Three lower bounds compared for a cosh-type well in four-dimensional hyperbolic space

(a) A particle in four-dimensional hyperbolic space of curvature −1 has H = −∇² + V with V = 9 cosh²r − 2 sech⁴r (ħ²/2m = 1), where r is the distance from a fixed point. E₀ is its lowest energy. Bound E₀ by a solvable potential, by a factorization and by Temple's inequality.
(b) As in (a), with V = 9 cosh²r − 6 sech⁴r.

Bounds are rounded outwards (lower ones down, upper ones up), and energy variances are rounded up. Gaps, percentages and ratios of misses come from the rounded numbers as printed.

(a) The ground state has no node, so work among radial states. Here ∇²ψ = ψ″ + 3ψ′ coth r, with weight sinh³r. Put y = sech²r ∈ (0, 1], so that y′ = −2y tanh r, tanh²r = 1 − y and V = 9/y − 2y².

The Pöschl–Teller potential V₀ = −30y has levels eₙ = 9/4 − (7/2 − 2n)² for n < 7/4, and a continuum from 9/4. Since
  y(V − V₀ − 193/6) = 9 − 193y/6 + 30y² − 2y³ = (y − 1/2)²(47/6 − 2y) + (121/6)(y − 13/22)² ≥ 0
min–max gives E₀ ≥ −10 + 193/6 = 133/6.

For real W(r), integrating ‖ψ′ + Wψ‖² by parts gives H = A†A + U, with A = d/dr + W and U = V + div W − W², where div W = W′ + 3W coth r. As A†A ≥ 0, E₀ ≥ inf U, and a number lies under U if the difference can be written with no negative term. With W = (a + by + ky²) tanh r, U = 9/y + 3a − a² + (a² − 2ab + a + b)y + (2ab − 2ak − b² + 3b − k − 2)y² + (2ak + b² − 2bk + 5k)y³ + (2bk − k²)y⁴ + k²y⁵, and inf U is largest near a = 8.29, b = −7.53 and k = 3.58. For W = (41/5 − 37y/5 + 18y²/5) tanh r,
  div W = 123/5 + 4y/5 − 129y²/5 + 18y³ and W² = 1681/25 − 943y/5 + 5879y²/25 − 4177y³/25 + 1656y⁴/25 − 324y⁵/25
  U = 9/y − 1066/25 + 947y/5 − 6574y²/25 + 4627y³/25 − 1656y⁴/25 + 324y⁵/25
  y(U − 37901/1600) = 9 − 4245y/64 + 947y²/5 − 6574y³/25 + 4627y⁴/25 − 1656y⁵/25 + 324y⁶/25 = (y − 3/4)²[(y − 1/2)²[(324/25)(y − 47/36)² + 1677/50] + (372/25)(y − 3/8)²] + 9y²/1600 ≥ 0
so E₀ ≥ 37901/1600 > 23.68.

Let E₁ be the next level in this sector. The Pöschl–Teller potential V₀ = −56y has levels eₙ = 9/4 − (11/2 − 2n)² for n < 11/4, and a continuum from 9/4. Since
  y(V − V₀ − 89/2) = 9 − 89y/2 + 56y² − 2y³ = (y − 1/2)²(4 − 2y) + 50(y − 2/5)² ≥ 0
min–max gives E₁ ≥ −10 + 89/2 = 69/2. If E₁ ≥ ρ, then (H − E₀)(H − ρ) ≥ 0, so a state of mean energy η < ρ and variance σ² gives Temple's bounds η − σ²/(ρ − η) ≤ E₀ ≤ η.

For ψ = φ = (sech r)^(11/2), (H + 55/4)ψ = (9/y + 143y/4 − 2y²)φ. Averaging over the normalized φ², ⟨yⁿ⁺¹⟩/⟨yⁿ⟩ = (n + 4)/(n + 6), so ⟨1/y²⟩ = 10/3, ⟨1/y⟩ = 5/3, ⟨y⟩ = 2/3, ⟨y²⟩ = 10/21, ⟨y³⟩ = 5/14 and ⟨y⁴⟩ = 5/18. Then
  (ψ, (H + 55/4)ψ) = ⟨9/y + 143y/4 − 2y²⟩ = 15 + 143/6 − 20/21 = 1591/42
  ‖(H + 55/4)ψ‖² = ⟨81/y² + 1287/2 − 36y + 20449y²/16 − 143y³ + 4y⁴⟩ = 270 + 1287/2 − 24 + 102245/168 − 715/14 + 10/9 = 729863/504
so η = −55/4 + 1591/42 = 2027/84 and σ² = 729863/504 − (1591/42)² < 13.2. Thus E₀ ≥ 2027/84 − 13.2/(69/2 − 2027/84) > 22.85.

So 23.68 ≤ E₀ ≤ 24.14, a gap of 2.7% of the zero-point energy (16.9). Numerically (uncertified) E₀ ≈ 23.859. On the same scale the lower bounds 22.16, 23.68 and 22.85 miss it by 10%, 1.1% and 6.0%, and the upper by 1.7%. Here the factorization comes 1.009/0.179 ≈ 5.6 times closer than Temple's inequality.

(b) Put y = sech²r ∈ (0, 1], so that y′ = −2y tanh r, tanh²r = 1 − y and V = 9/y − 6y².

The Pöschl–Teller potential V₀ = −30y has levels eₙ = 9/4 − (7/2 − 2n)² for n < 7/4, and a continuum from 9/4. Since
  y(V − V₀ − 123/4) = 9 − 123y/4 + 30y² − 6y³ = (y − 5/8)²(351/16 − 6y) + (9/16)(y − 7/8)² ≥ 0
min–max gives E₀ ≥ −10 + 123/4 = 83/4.

With W = (a + by) tanh r, U = 9/y + 3a − a² + (a² − 2ab + a + b)y + (2ab − b² + 3b − 6)y² + b²y³, and inf U is largest near a = 6.27 and b = −1.65. For W = (6 − 4y/3) tanh r,
  div W = 18 + 14y/3 − 4y² and W² = 36 − 52y + 160y²/9 − 16y³/9
  U = 9/y − 18 + 170y/3 − 250y²/9 + 16y³/9
  y(U − 64/3) = 9 − 118y/3 + 170y²/3 − 250y³/9 + 16y⁴/9 = (y − 3/5)²[(1 − y)(358/15 − 16y/9) + 236/225] + (76/225)(y − 3/10)² ≥ 0
so E₀ ≥ 64/3 > 21.33.

The Pöschl–Teller potential V₀ = −56y has levels eₙ = 9/4 − (11/2 − 2n)² for n < 11/4, and a continuum from 9/4. Since
  y(V − V₀ − 351/8) = 9 − 351y/8 + 56y² − 6y³ = (y − 5/12)²(47 − 6y) + 4(y − 11/24)² ≥ 0
min–max gives E₁ ≥ −10 + 351/8 = 271/8.

For ψ = φ = (sech r)^(13/2), (H + 91/4)ψ = (9/y + 195y/4 − 6y²)φ. Averaging over the normalized φ², ⟨yⁿ⁺¹⟩/⟨yⁿ⟩ = (n + 5)/(n + 7), so ⟨1/y²⟩ = 5/2, ⟨1/y⟩ = 3/2, ⟨y⟩ = 5/7, ⟨y²⟩ = 15/28, ⟨y³⟩ = 5/12 and ⟨y⁴⟩ = 1/3. Then
  (ψ, (H + 91/4)ψ) = ⟨9/y + 195y/4 − 6y²⟩ = 27/2 + 975/28 − 45/14 = 1263/28
  ‖(H + 91/4)ψ‖² = ⟨81/y² + 1755/2 − 108y + 38025y²/16 − 585y³ + 36y⁴⟩ = 405/2 + 1755/2 − 540/7 + 570375/448 − 975/4 + 12 = 130833/64
so η = −91/4 + 1263/28 = 313/14 and σ² = 130833/64 − (1263/28)² < 9.62. Thus E₀ ≥ 313/14 − 9.62/(271/8 − 313/14) > 21.52.

So 21.52 ≤ E₀ ≤ 22.36, a gap of 4.4% of the zero-point energy (19.0). Numerically (uncertified) E₀ ≈ 21.978. On the same scale the lower bounds 20.75, 21.33 and 21.52 miss it by 6.5%, 3.4% and 2.4%, and the upper by 2.0%. Here Temple's inequality comes 0.648/0.458 ≈ 1.4 times closer than the factorization.